12 repelling beads joined by 14 springs

Classical beads a to l move in three dimensions. Each of the springs ab, bc, bd, be, de, ef, el, fg, gh, gk, gl, hi, hj, hk has the energy r²/2, and each of the 66 pairs of beads adds 1/r³, r being their distance. Springs can cross. Enclose the lowest energy E₀.

Bounds are rounded outwards (lower ones down, upper ones up), the best c down, and energies in other dimensions up. Unless stated otherwise, gaps come from the printed bounds, and shares of the gap are rounded so that they add up.

For any w > 0, 1/r³ ≥ m(w) − wr²/2 with m = (5/2)(w/3)^(3/5), and equality at w = 3/r⁵. Giving each pair a weight w leaves Σ m(w) plus a quadratic form in the positions, with the matrix Ω = L − L(w), where L is the springs' graph Laplacian and L(w) that of the weights. So Ω ⪰ 0 proves E₀ ≥ Σ m(w).

Equal weights. The degrees are 1, 4, 1, 2, 4, 2, 4, 4, 1, 1, 2, 2, and det(λ − L) = λ(λ − 1)²(λ − 2)(λ⁴ − 11λ³ + 37λ² − 37λ + 6)(λ⁴ − 13λ³ + 55λ² − 83λ + 36). Its lowest nonzero root, 0.1997, must cover the eigenvalue 12w of L(w), so w = 0.01664 (rounded down) and E₀ ≥ 7.30.

Paths. There are 14, 20, 12, 8, 8, 4 pairs at graph distances D = 1, 2, 3, 4, 5, 6. Try w = c/D⁵. By Cauchy–Schwarz a pair's r² is at most D times the sum of r² along a shortest path, so it loads each spring there by c/D⁴, shared equally among such paths. The loads, divided by c, are
be gh: 1 + 4/16 + 5/81 + 4/256 + 6/625 + 4/1296 = 1.34
ef el fg gl: 1 + 3/16 + 4/81 + 4/256 + 4/625 + 2/1296 = 1.2605
ab bc hi hj: 1 + 3/16 + 2/81 + 1/256 + 2/625 + 2/1296 = 1.2208
de gk: 1 + 2/16 + 1/81 + 2/256 + 2/625 = 1.1484
bd hk: 1 + 2/16 = 1.125
Loads up to 1 keep Ω ⪰ 0, so c ≈ 0.746. The unrounded c gives m ≈ 1.0849, 0.1356, 0.0402, 0.0170, 0.0087, 0.0050 and E₀ ≥ 18.60. Testing Ω directly allows c = 0.8132, for 19.59.

Free weights. E is convex in the Gram matrix of the beads, so its minimum in 11 dimensions is easy to find, and its unrounded distances give the best w, here rounded down.
pairs | D | r | w | m | r in 3D
ab bc hi hj | 1 | 1.327 | 0.729 | 1.0698 | 1.33
bd hk | 1 | 1.276 | 0.885 | 1.2018 | 1.28
be gh | 1 | 1.371 | 0.618 | 0.9689 | 1.37
de gk | 1 | 1.285 | 0.855 | 1.1772 | 1.29
ef el fg gl | 1 | 1.349 | 0.67 | 1.0170 | 1.35
ac ij | 2 | 2.051 | 0.0826 | 0.2896 | 2.04
ad cd ik jk | 2 | 2.254 | 0.0515 | 0.2181 | 2.26
ae ce gi gj | 2 | 2.411 | 0.0368 | 0.1783 | 2.42
bf bl fh hl | 2 | 2.539 | 0.0284 | 0.1526 | 2.54
df dl fk kl | 2 | 2.383 | 0.039 | 0.1846 | 2.38
eg | 2 | 2.139 | 0.067 | 0.2555 | 2.14
fl | 2 | 1.645 | 0.248 | 0.5602 | 1.64
af al cf cl fi fj il jl | 3 | 3.427 | 0.00634 | 0.0621 | 3.18–3.67
bg eh | 3 | 3.457 | 0.00607 | 0.0605 | 3.46
dg ek | 3 | 3.259 | 0.00816 | 0.0722 | 3.27
ag cg ei ej | 4 | 4.317 | 0.002 | 0.0311 | 4.33
bh | 4 | 4.782 | 0.00119 | 0.0228 | 4.81
bk dh | 4 | 4.506 | 0.00161 | 0.0273 | 4.47
dk | 4 | 4.389 | 0.00184 | 0.0296 | 4.48
ah bi bj ch | 5 | 5.608 | 0.00054 | 0.0142 | 5.67
ak ck di dj | 5 | 5.285 | 0.000727 | 0.0169 | 5.22
ai aj ci cj | 6 | 6.413 | 0.000276 | 0.0095 | 6.36–6.68
Ω has the diagonal 0.084, 0.972, 0.084, 0.066, 1.028, 0.252, 1.028, 0.972, 0.084, 0.084, 0.066, 0.252, and exact elimination finds only the positive pivots 0.08, 0.09, 0.002, 0.002, 0.184, 0.07, 0.09, 0.275, 0.0007, 0.0005, 0.0007. So E₀ ≥ 20.528. Weights of 14 digits (0.04 s) give 20.5394, and with the best of 150 descents in 3D,
20.5394 ≤ E₀ ≤ 20.5475.

Relative to the upper bound, the gap is 64% with equal weights, 9.5% with paths, 4.7% with the best c and 0.039% with free weights. The relaxed optimum spans 6 dimensions (numerically), with Σx² = 59.8, 2.56, 2.10, 2.10, 1.35, 1.30 along its principal axes. The trial has Σx² = 60.8, 5.51, 3.50. Of the gap, from unrounded values, 0.4% is the quadratic form Ω, and the tangents lose 99.6%, led by the rows of af (95.7%) and ai (1.2%). The best energies found in 1D (50.3160) and in 2D (20.6946) obey the same bound.